Density-matrix bounds for HNSiNH as it twists about Si–N1, (6e, 6o)

The model geometry is C2, with these bond lengths in Å: each Si–N 1.57; N1–H1, N2–H2 1.01. Angles: N2–Si–N1 162°, H1–N1–Si 133°. Dihedral: N2–Si–N1–H1 138°. From there the two halves turn rigidly about Si–N1, until the dihedral H1–N1–Si–N2 is θ = 0°, 30°, 60°, 90°, 120°, 150° and 180°. At each point H is the Coulomb Hamiltonian of 6 electrons in the 6 natural orbitals of a singlet CASSCF/cc-pVDZ solution, with 12 inner orbitals kept full. This finite model is defined by its integrals in double precision, and its lower bounds say nothing about the continuum.

Orbitals at 150° (main atomic weights):
1: σ(Si–N1); N1 2p 43%, N1 2s 27%
2: π(Si–N1); N1 2p 77%, Si 3p 17%
3: mixed; N1 2p 73%, Si 3p 15%
4: π*(Si–N); Si 3p 33%, N1 2p 25%, non-valence 19%
5: π*(Si–N); Si 3p 46%, N1 2p 21%, non-valence 25%
6: σ*(Si–N1); Si 3p 30%, Si 3s 23%, N1 2p 14%, non-valence 19%

E(θ) is H's lowest singlet eigenvalue, in millihartree (mEh) from −398.904 hartree. The correlation energy will mean its depth below the restricted Hartree–Fock solution of H that is reached from Φ, the closed-shell determinant of these orbitals with most weight in that state. How do the lower bounds hold up along this path, and do MP2 or coupled cluster fall below them?

Energy bounds are rounded outwards (lower ones down, upper ones up), and MP2, CCSD and CCSD(T) energies towards E. The bounds' gaps, and the percentages that follow, come from the printed numbers.

⟨H⟩ is linear in the one- and two-electron density matrices (the moments), so its minimum under conditions that every state obeys is a lower bound, here certified in interval arithmetic. The minimizing moments are called the optimum. With annihilators a, occupations n = a†a and their total N, ⟨B†B⟩ ≥ 0 for any linear combination B of monomials aa (D), a†a† (Q) or a†a (G). For aaa (T1) or a†aa (T2), the three-electron terms cancel in ⟨B†B + BB†⟩ ≥ 0. The moments are spin-invariant, and obey the sum rules ⟨X(N − 6)⟩ = ⟨XS_z⟩ = 0 for X = 1 or a†a.

Full CI gives the trial state Ψ, which is numerically exact, so the gaps below are the lower bounds' own slack.
θ | natural occupations | weight of Φ | correlation energy | E ≤
0° | 1.98 1.97 1.96 0.04 0.03 0.03 | 0.95 | 93.4 | −85.642
30° | 1.98 1.96 1.96 0.04 0.04 0.02 | 0.95 | 93.8 | −86.474
60° | 1.98 1.96 1.96 0.04 0.04 0.02 | 0.95 | 94.4 | −88.899
90° | 1.98 1.96 1.96 0.04 0.04 0.02 | 0.95 | 94.9 | −92.180
120° | 1.98 1.96 1.96 0.04 0.04 0.02 | 0.95 | 95.3 | −94.762
150° | 1.98 1.96 1.96 0.04 0.04 0.02 | 0.95 | 95.5 | −95.384
180° | 1.98 1.96 1.96 0.04 0.04 0.02 | 0.95 | 95.5 | −93.836

Lower bounds, with each gap as a share of the correlation energy:
θ | DQ | DQG | DQG+T1 | DQG+T1+T2
0° | −535 (481%) | −88.73 (3.3%) | −87.65 (2.1%) | −86.040 (0.43%)
30° | −536 (479%) | −89.60 (3.3%) | −88.50 (2.2%) | −86.877 (0.43%)
60° | −539 (477%) | −92.12 (3.4%) | −90.97 (2.2%) | −89.312 (0.44%)
90° | −542 (474%) | −95.50 (3.5%) | −94.29 (2.2%) | −92.602 (0.44%)
120° | −545 (472%) | −98.16 (3.6%) | −96.90 (2.2%) | −95.193 (0.45%)
150° | −546 (472%) | −98.82 (3.6%) | −97.54 (2.3%) | −95.819 (0.46%)
180° | −546 (473%) | −97.26 (3.6%) | −95.99 (2.3%) | −94.271 (0.46%)
mean seconds | 0.07 | 0.2 | 0.3 | 1.8

Next is the DQG optimum, uncertified. An eigenvalue is the least value of a condition's mean square over B with coefficients of norm 1 (– if above −10⁻⁵).
θ | DQG gap | largest difference from Ψ's occupations | T1 eigenvalue | T2 eigenvalue | gap closed by T1
0° | 3.088 | 0.0032 | −0.0038 | −0.0050 | 35%
30° | 3.126 | 0.0033 | −0.0039 | −0.0052 | 35%
60° | 3.221 | 0.0036 | −0.0041 | −0.0055 | 36%
90° | 3.32 | 0.0039 | −0.0043 | −0.0058 | 36%
120° | 3.398 | 0.0041 | −0.0044 | −0.0059 | 37%
150° | 3.436 | 0.0042 | −0.0045 | −0.0059 | 37%
180° | 3.424 | 0.0042 | −0.0044 | −0.0059 | 37%

At 0°, Ψ has the leading weights |222000⟩ 0.951, |211110⟩ 0.011, |220200⟩ 0.0094 (digits are occupations of that point's natural orbitals, in order). The DQG optimum violates T2, for example on orbitals 1 [σ(Si–N1)], 4 [π*(Si–N)] and 6 [σ*(Si–N1)]. Take B₁ = a†₆↓a₄↑a₁↑ and B₂ = a†₄↓a₆↑a₁↑ (braces are anticommutators).
rounded mean of | Ψ | DQG
{B₁†, B₁} = n₁↑n₄↑(1−n₆↓) + (1−n₁↑)(1−n₄↑)n₆↓ = n₆↓ + n₁↑n₄↑ − n₁↑n₆↓ − n₄↑n₆↓ | 0.0203 | 0.0206
{B₂†, B₂} = n₁↑(1−n₄↓)n₆↑ + (1−n₁↑)n₄↓(1−n₆↑) | 0.0014 | 0.0000
{B₁†, B₂} = −[n₁↑ + (1−n₁↑)]a†₄↑a†₄↓a₆↓a₆↑ = −a†₄↑a†₄↓a₆↓a₆↑ | −0.0031 | −0.0043
In the last column B₂ has a mean square of about zero, which by Cauchy–Schwarz leaves no room for such a cross term. For B = B₁ + 4B₂, ⟨B†B + BB†⟩ = 0.0206 + 16×0.0000 − 8×0.0043 = −0.0138, against 0.0179 in Ψ. Alone, this 2×2 block, the better of two tried, gives E ≥ −88.71, closing 0.6% of the gap.

At 150°, where the DQG gap is largest in mEh, Ψ has the leading weights |222000⟩ 0.948, |211110⟩ 0.013, |220200⟩ 0.011. The DQG optimum violates T1, for example on orbitals 2 [π(Si–N1)], 3 [mixed] and 4, 5 [π*(Si–N)]. Take B₁ = a₅↑a₄↑a₃↓ and B₂ = a₅↓a₅↑a₂↑.
rounded mean of | Ψ | DQG
{B₁†, B₁} = n₃↓n₄↑n₅↑ + (1−n₃↓)(1−n₄↑)(1−n₅↑) = 1 − n₃↓ − n₄↑ − n₅↑ + n₃↓n₄↑ + n₃↓n₅↑ + n₄↑n₅↑ | 0.0067 | 0.0050
{B₂†, B₂} = n₂↑n₅↑n₅↓ + (1−n₂↑)(1−n₅↑)(1−n₅↓) | 0.0010 | −0.0002
{B₁†, B₂} = −[n₅↑ + (1−n₅↑)]a†₃↓a†₄↑a₅↓a₂↑ = −a†₃↓a†₄↑a₅↓a₂↑ | 0.0013 | 0.0021
The last column's −0.0002 for B₂ is already impossible, and the cross term makes it worse. For B = B₁ − 2B₂, ⟨B†B + BB†⟩ = 0.0050 − 4×0.0002 − 4×0.0021 = −0.0042, against 0.0055 in Ψ. Alone, this 2×2 block gains next to nothing.

That optimum also violates T2, for example on orbitals 2 [π(Si–N1)], 3 [mixed] and 4, 5 [π*(Si–N)]. Take B₁ = a†₄↓a₅↑a₄↑ and B₂ = a†₂↓a₄↑a₃↑.
rounded mean of | Ψ | DQG
{B₁†, B₁} = n₄↑(1−n₄↓)n₅↑ + (1−n₄↑)n₄↓(1−n₅↑) = n₄↓ − n₄↑n₄↓ + n₄↑n₅↑ − n₄↓n₅↑ | 0.0068 | 0.0060
{B₂†, B₂} = (1−n₂↓)n₃↑n₄↑ + n₂↓(1−n₃↑)(1−n₄↑) | 0.0011 | −0.0003
{B₁†, B₂} = −[n₄↑ + (1−n₄↑)]a†₂↓a†₅↑a₄↓a₃↑ = −a†₂↓a†₅↑a₄↓a₃↑ | 0.0013 | 0.0021
The last column's −0.0003 for B₂ is already impossible, and the cross term makes it worse. For B = B₁ − 2B₂, ⟨B†B + BB†⟩ = 0.0060 − 4×0.0003 − 4×0.0021 = −0.0036, against 0.0060 in Ψ. Alone, this 2×2 block gains next to nothing.

At 180°, Ψ has the leading weights |222000⟩ 0.948, |211110⟩ 0.013, |220200⟩ 0.011. The DQG optimum violates T1, for example on orbitals 2 [π(Si–N1)], 3 [mixed] and 4, 5 [π*(Si–N)]. Take B₁ = a₅↑a₄↑a₃↓ and B₂ = a₅↓a₅↑a₂↑.
rounded mean of | Ψ | DQG
{B₁†, B₁} = n₃↓n₄↑n₅↑ + (1−n₃↓)(1−n₄↑)(1−n₅↑) = 1 − n₃↓ − n₄↑ − n₅↑ + n₃↓n₄↑ + n₃↓n₅↑ + n₄↑n₅↑ | 0.0066 | 0.0048
{B₂†, B₂} = n₂↑n₅↑n₅↓ + (1−n₂↑)(1−n₅↑)(1−n₅↓) | 0.0010 | −0.0003
{B₁†, B₂} = −[n₅↑ + (1−n₅↑)]a†₃↓a†₄↑a₅↓a₂↑ = −a†₃↓a†₄↑a₅↓a₂↑ | −0.0013 | −0.0023
The last column's −0.0003 for B₂ is already impossible, and the cross term makes it worse. For B = B₁ + 2B₂, ⟨B†B + BB†⟩ = 0.0048 − 4×0.0003 − 4×0.0023 = −0.0056, against 0.0054 in Ψ. Alone, this 2×2 block gives E ≥ −97.24, closing 0.6% of the gap.

MP2, CCSD (iterated from the CISD amplitudes) and CCSD(T) are floating-point values for the same H, on the restricted Hartree–Fock solution that Φ relaxes to.
θ | HOMO–LUMO gap (hartree) | MP2 | CCSD | CCSD(T)
0° | 0.88 | −80.2 | −84.88 | −84.99
30° | 0.86 | −81.1 | −85.69 | −85.81
60° | 0.84 | −83.6 | −88.09 | −88.22
90° | 0.83 | −86.9 | −91.34 | −91.48
120° | 0.82 | −89.6 | −93.90 | −94.05
150° | 0.82 | −90.3 | −94.51 | −94.66
180° | 0.82 | −88.7 | −92.95 | −93.12
All the values shown lie above the upper bounds, and so above E.

One point's lower bound and another's upper bound enclose E(0°) − E(150°), which the trial energies put at 9.742.
conditions | at least | at most | width over that
DQG | −88.73 − (−95.384) = 6.654 | −85.642 − (−98.82) = 13.178 | 67%
DQG+T1 | −87.65 − (−95.384) = 7.734 | −85.642 − (−97.54) = 11.898 | 43%
DQG+T1+T2 | −86.040 − (−95.384) = 9.344 | −85.642 − (−95.819) = 10.177 | 8.6%
DQG+T1+T2 proves that 150° is the lowest of these points in this orbital space, whereas DQG+T1 cannot rule out 120° or 180°.